Error bounds on the C2–C8 π bond order in resorcinol

Resorcinol, C₆H₆O₂, has the SMILES Oc1cccc(O)c1, whose order numbers its heavy atoms. It is held planar, with these (y, z) in Å: O1 (1.11, 2.46), C2 (0.46, 1.26), C3 (−0.94, 1.28), C4 (−1.63, 0.08), C5 (−0.96, −1.15), C6 (0.44, −1.16), O7 (1.17, −2.31), C8 (1.15, 0.05), H on O1 (2.07, 2.31), H on O7 (0.57, −3.07). The other hydrogens lie on the outer bisectors, with C–H = 1.09 Å. Ĥ is the Coulomb Hamiltonian of 10 π electrons (48 more are frozen) in 8 orbitals: π₁² π₂² π₃² π₄² π₅² of Hartree–Fock (RHF) in cc-pVDZ, and the 3 virtual π combinations closest to the STO-3G space. Its rounded integrals define a finite-basis problem, not the continuum one. Energies are in mEh, with totals counted from E(RHF) = −380.453 Eh. The Fock levels are π₁ −600 (33% on O7), π₂ −575 (45% on O1), π₃ −463 (22% on C4), π₄ −332 (44% on C8), π₅ −308, π₆ 239 (36% on C4), π₇ 248 (33% on C6) and π₈ 466. Percentages are uncertified weights of orbitals on atoms and, below, of vectors in excitations i → a of the RHF determinant (only the largest are listed).

ψ is the lowest of 1176 ¹A′ states (in Cs), and A is the C2–C8 π bond order, ½(u†v + v†u) summed over spin, for their atomic p_x orbitals u and v. Operators are projected on these states. Atomic orbitals are the valence STO-3G functions, projected on the active orbitals and Löwdin-orthogonalized. Enclose ⟨A⟩ in ψ from the means E, a and standard deviations σ, Δ of Ĥ, A in trial states φ: configuration interaction truncated by excitation rank. A sharp floor under the second level may be used. Bounds are rounded outwards. Widths are taken from the printed bounds; other table entries, intermediate steps and diagnostics use unrounded values.

As an exception, ratios quoted in the text come from the printed numbers. Bounds on sin θ are rounded up, and the worst-case cos θ down.

The one-electron matrix of A has the rounded eigenvalues −0.5, 0 (×6), 0.5. Filling the unrounded ones from either end with 5 pairs gives A₋ = −1 ≤ A ≤ A₊ = 1. Shell by shell, RHF gives 2×0.0939 (π₁) + 2×0.0079 (π₂) + 2×0.0492 (π₃) + 2×0.1781 (π₄) − 2×0.0023 (π₅) ≈ 0.654. The determinant's Δ² = 2×0.165² (π₄ → π₇) + 2×0.0924² (π₅ → π₆) + 2×0.0880² (π₄ → π₈) + 2×0.0768² (π₂ → π₆) + 2×0.0751² (π₁ → π₇) + 2×0.0702² (π₅ → π₈) + … ≈ 0.383², and its σ² = 225² is 16% π₄ π₅ → π₆ π₇, 11% π₄² → π₆² and 9.5% π₅² → π₇². The second ¹A′ level (45% π₅ → π₆), rounded down, is β = 178. A verified Cholesky factorization of Ĥ − β plus a rank-one term proves that only ψ lies below it (this step needs the whole matrix, and is not timed below).

Write ψ = φ cos θ + χ sin θ, with χ ⊥ φ. Any admixture of levels above β adds to the spread of φ's energy, so (Temple, Eckart) tan θ ≤ σ/(β − E), which for CISD is 72.25/(178 + 59.5): at worst, sin θ = 0.2911 and cos θ = 0.9566. If B ⪰ 0 has mean b in φ, Cauchy–Schwarz gives ⟨B⟩ ≥ ⟨ψ|B|φ⟩²/b ≥ (b cos θ − Δ sin θ)²/b for a positive bracket (Weinhold). Here a = 0.630 and Δ = 0.4448. For B = A + 1 the bracket is 1.630×0.9566 − 0.4448×0.2911 = 1.430, so ⟨A⟩ ≥ −1 + 1.430²/1.630 ≈ 0.25. For B = 1 − A the bracket is 0.370×0.9566 − 0.4448×0.2911 = 0.224, so ⟨A⟩ ≤ 1 − 0.224²/0.370 ≈ 0.87.

The same steps for each trial state, with the milliseconds taken to find it, give:
φ | dimension | ms | E | σ | a | Δ | sin θ ≤ | lower | upper
RHF | 1 | <0.1 | 0.0 | 225 | 0.654 | 0.383 | 0.785 | −0.69 | A₊
CISD | 136 | 2 | −59.5 | 72.3 | 0.630 | 0.445 | 0.292 | 0.25 | 0.87
CISDT | 466 | 17 | −60.6 | 63.9 | 0.629 | 0.448 | 0.259 | 0.30 | 0.85
CISDTQ | 901 | 83 | −63.2 | 8.78 | 0.626 | 0.456 | 0.0364 | 0.590 | 0.659
CISDTQ5 | 1126 | 160 | −63.2 | 7.90 | 0.626 | 0.456 | 0.0328 | 0.594 | 0.656

Every interval contains the RHF value, 0.6536, so the direction of the correlation shift is not decided. The width at CISDTQ5 is 2.2 times 0.0279, the distance from RHF's 0.6536 to the uncertified true 0.6257.

Diagonalization (uncertified) gives E₀ = −63.26 and ⟨A⟩ = 0.6257, and locates the slack. For some of the trial states, the table compares the bound on sin θ that an exact E₀ would allow with the true value, and then shows what the error χ is made of and how much it changes ⟨A⟩:
φ | E − E₀ | Eckart's √((E − E₀)/(β − E₀)) | true sin θ | χ | unsigned cosine of χ and (A − a)φ | linear term, sin 2θ ⟨χ, Aφ⟩ | ⟨A⟩ − a
CISD | 3.8 | 0.13 | 0.057 | 56% quadruples | 0.045 | −0.0023 | −0.0045
CISDT | 2.7 | 0.11 | 0.045 | 90% quadruples | 0.057 | −0.0023 | −0.0038
CISDTQ | 0.031 | 0.012 | 0.0036 | 74% 6-fold excitations | 0.014 | −4.5×10⁻⁵ | −6.1×10⁻⁵
CISDTQ5 | 0.024 | 0.011 | 0.0031 | 98% 6-fold excitations | 0.017 | −4.8×10⁻⁵ | −6.1×10⁻⁵

At CISDT, the bound on sin θ is 5.8 times the truth: it allows for an error only 241 above E₀, while the root-mean-square excitation is 1410. For CISDT, (A − a)φ is 75% singles and χ mainly quadruples, and taking the two as parallel overstates the linear term 18-fold.

With CISDTQ5's sin θ ≤ 0.0328, the same quantity at some other places is bounded too:
place | range | RHF | a | Δ | lower | upper
O1–C2 | [−1, 1] | 0.326 | 0.314 | 0.475 | 0.281 | 0.346
C2–C3 | [−1, 1] | 0.603 | 0.574 | 0.469 | 0.541 | 0.605
C3–C4 | [−1, 1] | 0.692 | 0.658 | 0.452 | 0.626 | 0.687
C4–C5 | [−1, 1] | 0.643 | 0.609 | 0.465 | 0.576 | 0.639
C5–C6 | [−1, 1] | 0.643 | 0.616 | 0.459 | 0.584 | 0.647
C6–O7 | [−1, 1] | 0.326 | 0.314 | 0.474 | 0.281 | 0.346
C6–C8 | [−1, 1] | 0.615 | 0.584 | 0.468 | 0.551 | 0.615

This proves the order {O1–C2, C6–O7} < {C2–C3, C6–C8, C4–C5, C5–C6, C2–C8, C3–C4}.

Varying C6–O7 (moving its two sides rigidly), with new orbitals, CISDTQ5 gives:
C6–O7 | β − E | σ | sin θ ≤ | range | a | Δ | lower | upper
1.20 Å | 245 | 7.22 | 0.0295 | [−1, 1] | 0.632 | 0.451 | 0.604 | 0.659
1.36 Å | 241 | 7.90 | 0.0328 | [−1, 1] | 0.626 | 0.456 | 0.594 | 0.656
1.50 Å | 240 | 8.24 | 0.0344 | [−1, 1] | 0.623 | 0.458 | 0.589 | 0.654
1.60 Å | 239 | 8.39 | 0.0352 | [−1, 1] | 0.621 | 0.459 | 0.587 | 0.654